Bounds on the width of the lowest band of a planar rotor in the potential 2 cos φ + 25 cos 4φ − 6 cos 6φ

A planar rotor has H = (n − g)² + V in units of its rotational constant, with V = 2 cos φ + 25 cos 4φ − 6 cos 6φ and n = −i d/dφ on functions of period 2π. A flux of g quanta threads its ring. Bound the width of the lowest band, Δ, which is the ground energy at g = ½ minus that at g = 0.

Bounds, including derived ones, are rounded outwards (lower ones down, upper ones up). The relative width of Δ's interval comes from the printed numbers.

Gauging g away makes ψ periodic at g = 0 and antiperiodic at g = ½. Let E₀ be the lowest periodic level, and E₊ and E₋ the lowest even and odd antiperiodic ones, so that Δ = min(E₊, E₋) − E₀. In z = cos φ, V = −192z⁶ + 488z⁴ − 308z² + 2z + 31. Each of these states has the sign of a known function G, so μₜ = ∫zᵗ Gψ dφ are moments of a positive measure (Handy and Bessis). Write (H − E)Gh = GR, with primes for d/dz. Then ∫GRψ = 0 for h = zᵗ is their recursion, and their Hankel minors are nonnegative.
For E₀, with G = 1 and μ₀ = 1:
  R = (z² − 1)h″ + zh′ + (−192z⁶ + 488z⁴ − 308z² + 2z + 31 − E)h
  −192μₜ₊₆ + 488μₜ₊₄ − 308μₜ₊₂ + 2μₜ₊₁ + [(t² + 31) − E]μₜ − t(t − 1)μₜ₋₂ = 0
  μ₆ = (31 − E + 2μ₁ − 308μ₂ + 488μ₄)/192
  μ₇ = (32μ₁ − Eμ₁ + 2μ₂ − 308μ₃ + 488μ₅)/192
  μ₈ = (1843 − 61E + 122μ₁ − 17948μ₂ − 24Eμ₂ + 48μ₃ + 22376μ₄)/4608
  μ₄μ₆ − μ₅² = (31μ₄ − Eμ₄ + 2μ₁μ₄ − 308μ₂μ₄ + 488μ₄² − 192μ₅²)/192 ≥ 0
For E₊, with G = cos(φ/2) and μ₀ = 1:
  R = (z² − 1)h″ + (2z − 1)h′ + (−192z⁶ + 488z⁴ − 308z² + 2z + 31.25 − E)h
  −192μₜ₊₆ + 488μₜ₊₄ − 308μₜ₊₂ + 2μₜ₊₁ + [0.25(4t² + 4t + 125) − E]μₜ − tμₜ₋₁ − t(t − 1)μₜ₋₂ = 0
  μ₆ = (125 − 4E + 8μ₁ − 1232μ₂ + 1952μ₄)/768
  μ₇ = (−4 + 133μ₁ − 4Eμ₁ + 8μ₂ − 1232μ₃ + 1952μ₅)/768
  μ₈ = (7433 − 244E + 296μ₁ − 71576μ₂ − 96Eμ₂ + 192μ₃ + 89504μ₄)/18432
  μ₄μ₆ − μ₅² = (125μ₄ − 4Eμ₄ + 8μ₁μ₄ − 1232μ₂μ₄ + 1952μ₄² − 768μ₅²)/768 ≥ 0
For E₋, with G = sin(φ/2) and μ₀ = 1:
  R = (z² − 1)h″ + (2z + 1)h′ + (−192z⁶ + 488z⁴ − 308z² + 2z + 31.25 − E)h
  −192μₜ₊₆ + 488μₜ₊₄ − 308μₜ₊₂ + 2μₜ₊₁ + [0.25(4t² + 4t + 125) − E]μₜ + tμₜ₋₁ − t(t − 1)μₜ₋₂ = 0
  μ₆ = (125 − 4E + 8μ₁ − 1232μ₂ + 1952μ₄)/768
  μ₇ = (4 + 133μ₁ − 4Eμ₁ + 8μ₂ − 1232μ₃ + 1952μ₅)/768
  μ₈ = (7433 − 244E + 680μ₁ − 71576μ₂ − 96Eμ₂ + 192μ₃ + 89504μ₄)/18432
  μ₄μ₆ − μ₅² = (125μ₄ − 4Eμ₄ + 8μ₁μ₄ − 1232μ₂μ₄ + 1952μ₄² − 768μ₅²)/768 ≥ 0

An h with R > 0 contradicts this, and so excludes E. The table has the best bounds found as more moments are used, each with an exactly checked h. Diagonalization guides the search for E.

moments up to | E₀ | E₊ | E₋ | Δ | seconds
z⁶ | [−27.88, 31.08] | [−27.62, 31.46] | [−27.59, 31.40] | ≤ 59.3 | 0.1
z⁸ | [−27.40, 22.57] | [−25.73, 22.89] | [−26.57, 25.77] | ≤ 50.3 | 0.1
z¹⁰ | [−21.01, 4.76] | [−19.16, 5.49] | [−21.06, 2.22] | ≤ 23.3 | 0.2
z¹² | [−18.29, 0.42] | [−18.52, 0.59] | [−18.17, −0.45] | ≤ 17.9 | 0.2
z¹⁶ | [−14.39, −11.03] | [−14.50, −11.90] | [−14.32, −13.34] | ≤ 1.05 | 0.2
z²⁰ | [−13.89, −13.75] | [−13.85, −13.66] | [−13.89, −13.77] | ≤ 0.12 | 0.3
z²⁴ | [−13.833, −13.821] | [−13.7681, −13.7605] | [−13.833, −13.821] | ≤ 0.012 | 0.4
z²⁸ | [−13.82744, −13.82650] | [−13.76445, −13.76418] | [−13.82730, −13.82663] | ≤ 0.00081 | 0.6
z³² | [−13.826986, −13.826947] | [−13.764328, −13.764311] | [−13.826964, −13.826945] | ≤ 0.000041 | 0.9
z⁴⁰ | [−13.826966707, −13.826966695] | [−13.764318821, −13.764318804] | [−13.826955003, −13.826954990] | [0.000011692, 0.000011717] | 2

The last interval for Δ has a width of 0.0021 times its midpoint. At g = ½ the ground state is odd about φ = 0 in this gauge, and the first excitation energy lies in [0.062636169, 0.062636199].

The same method gives Δ as the moment of inertia is scaled, with V and the unit of energy kept. The factors 2 and 3 were not tried, as diagonalization gives too small a Δ there.

factor | Δ
0.5 | [0.0068068, 0.0068148]
1 | [0.000011692, 0.000011717]